The order of the levels of the Deutsch potential

In the continuum in three dimensions, H = −½∇² + V(r) in atomic units, with V(r) = −(1 − e^(−r))/r. A level's label starts with its number of radial nodes plus ℓ + 1. In what order do the lowest levels come, and how short a proof does each step have?

Bounds are rounded outwards (lower ones down, upper ones up), and each staircase's heights away from the curve that it bounds, sometimes with an extra margin. Gaps between levels come from the printed numbers.

At a fixed energy ε, w = √r times the radial function obeys w″ = Qw in the variable ln r, with Q = (ℓ + ½)² + 2r²(V − ε). By Sturm's theorem its zeros count the sector's levels below ε, and raising Q can only remove zeros. So a staircase above Q can prove that one level is below ε, and a staircase below Q that the next is above. The table lists consecutive levels from a validated integration, with the running number of states, not counting spin. It then gives the gap to the next level, between the middles of their intervals and relative to the lower one's binding energy, a separating ε, and the fewest steps found for the two staircases, with at most 60 each and round radii.

level | E between | states | gap | ε | steps
1s | −0.2563 and −0.2562 | 1 | 56% | −0.16 | 5 + 3
2p | −0.1134 and −0.1133 | 4 | 21% | −0.102 | 13 + 17
2s | −0.09003 and −0.09002 | 5 | 39% | −0.066 | 8 + 3
3d | −0.05514 and −0.05513 | 10 | 5.7% | −0.054 | 44 + 43
3p | −0.05200 and −0.05199 | 13 | 14% | −0.048 | 23 + 41
3s | −0.04459 and −0.04458 | 14 | 30% | −0.035 | 12 + 4
4f | −0.031241 and −0.031240 | 21 | 0.67% | – | none found
4d | −0.031031 and −0.031030 | 26 | 4.2% | – | none found
4p | −0.02973 and −0.02972 | 29 | – | – | –

Two of these pairs of staircases are written out below. On a step of height ±k², let a be k times its length in ln r. Then y = w′/w becomes k(y + k tanh a)/(k + y tanh a) for +k², and k(y − k tan a)/(k + y tan a) for −k². A finite first step starts w at y = k, and the last step adds a zero if it's entered with y < −k. A wall is an infinitely high step, which starts w at zero or ends the count. Each row gives the radius where a step ends, its height (proved in interval arithmetic), a, the new y and the zeros so far. The proof itself uses unrounded a and y.

For 2p < −0.102, Q = 2.25 − 2r + 0.204r² + 2r e^(−r), and a staircase above Q must give at least one zero:
r | height | a | y | zeros
1.15 | 2.26 | – | 1.503 | 0
1.75 | 0.95 | 0.4092 | 1.177 | 0
2.25 | −0.01 | 0.02513 | 0.9064 | 0
2.75 | −0.74 | 0.1726 | 0.6390 | 0
3.3 | −1.35 | 0.2118 | 0.3480 | 0
4 | −1.88 | 0.2638 | −0.02086 | 0
6.1 | −2.33 | 0.6441 | −1.179 | 0
7.1 | −1.65 | 0.1950 | −1.750 | 0
8.2 | −0.42 | 0.09335 | −2.424 | 0
9.7 | 2.05 | 0.2405 | −3.474 | 0
12 | 7.63 | 0.5878 | −6.006 | 0
17.5 | 29.73 | 2.057 | 11.03 | 1
∞ | wall | – | – | 1

For 2s > −0.102, Q = 0.25 − 2r + 0.204r² + 2r e^(−r), and a staircase below Q must give at most one zero:
r | height | a | y | zeros
0.205 | 0.18 | – | 0.4243 | 0
0.39 | 0.02 | 0.09095 | 0.3436 | 0
0.57 | −0.18 | 0.1610 | 0.2428 | 0
0.73 | −0.4 | 0.1565 | 0.1348 | 0
0.91 | −0.67 | 0.1804 | −0.01405 | 0
1.1 | −0.98 | 0.1877 | −0.2026 | 0
1.35 | −1.38 | 0.2406 | −0.5125 | 0
1.6 | −1.79 | 0.2273 | −0.9019 | 0
1.95 | −2.32 | 0.3013 | −1.685 | 0
2.45 | −3.01 | 0.3960 | −4.060 | 0
6.9 | −4.59 | 2.218 | −0.3501 | 1
8.1 | −3.83 | 0.3138 | −1.046 | 1
9.2 | −2.57 | 0.2041 | −1.593 | 1
10.5 | −0.89 | 0.1247 | −2.171 | 1
12 | 1.74 | 0.1761 | −2.721 | 1
14.5 | 5.62 | 0.4486 | −3.334 | 1
∞ | 14.14 | – | k ≈ 3.760 | 1

For 3s < −0.035, Q = 0.25 − 2r + 0.07r² + 2r e^(−r), and a staircase above Q must give at least three zeros:
r | height | a | y | zeros
0.75 | 0.3 | – | 0.5477 | 0
1.2 | −0.5 | 0.3323 | 0.2396 | 0
1.65 | −1.3 | 0.3631 | −0.1793 | 0
2.2 | −2.2 | 0.4267 | −0.9032 | 0
5.1 | −3.3 | 1.527 | 4.090 | 1
7 | −8 | 0.8957 | 0.1986 | 1
9.1 | −10.3 | 0.8420 | −3.176 | 1
19.5 | −12.1 | 2.651 | −0.8865 | 2
23.5 | −8 | 0.5277 | −3.102 | 2
28.5 | 0.2 | 0.08627 | −7.599 | 2
42 | 39.8 | 2.446 | 7.419 | 3
∞ | wall | – | – | 3

For 4f > −0.035, Q = 12.25 − 2r + 0.07r² + 2r e^(−r), and a staircase below Q must give no zeros:
r | height | a | y | zeros
6.8 | 1.9 | – | 1.378 | 0
9.6 | −0.5 | 0.2438 | 0.8098 | 0
24 | −2.04 | 1.309 | −1.450 | 0
∞ | 4.56 | – | k ≈ 2.135 | 0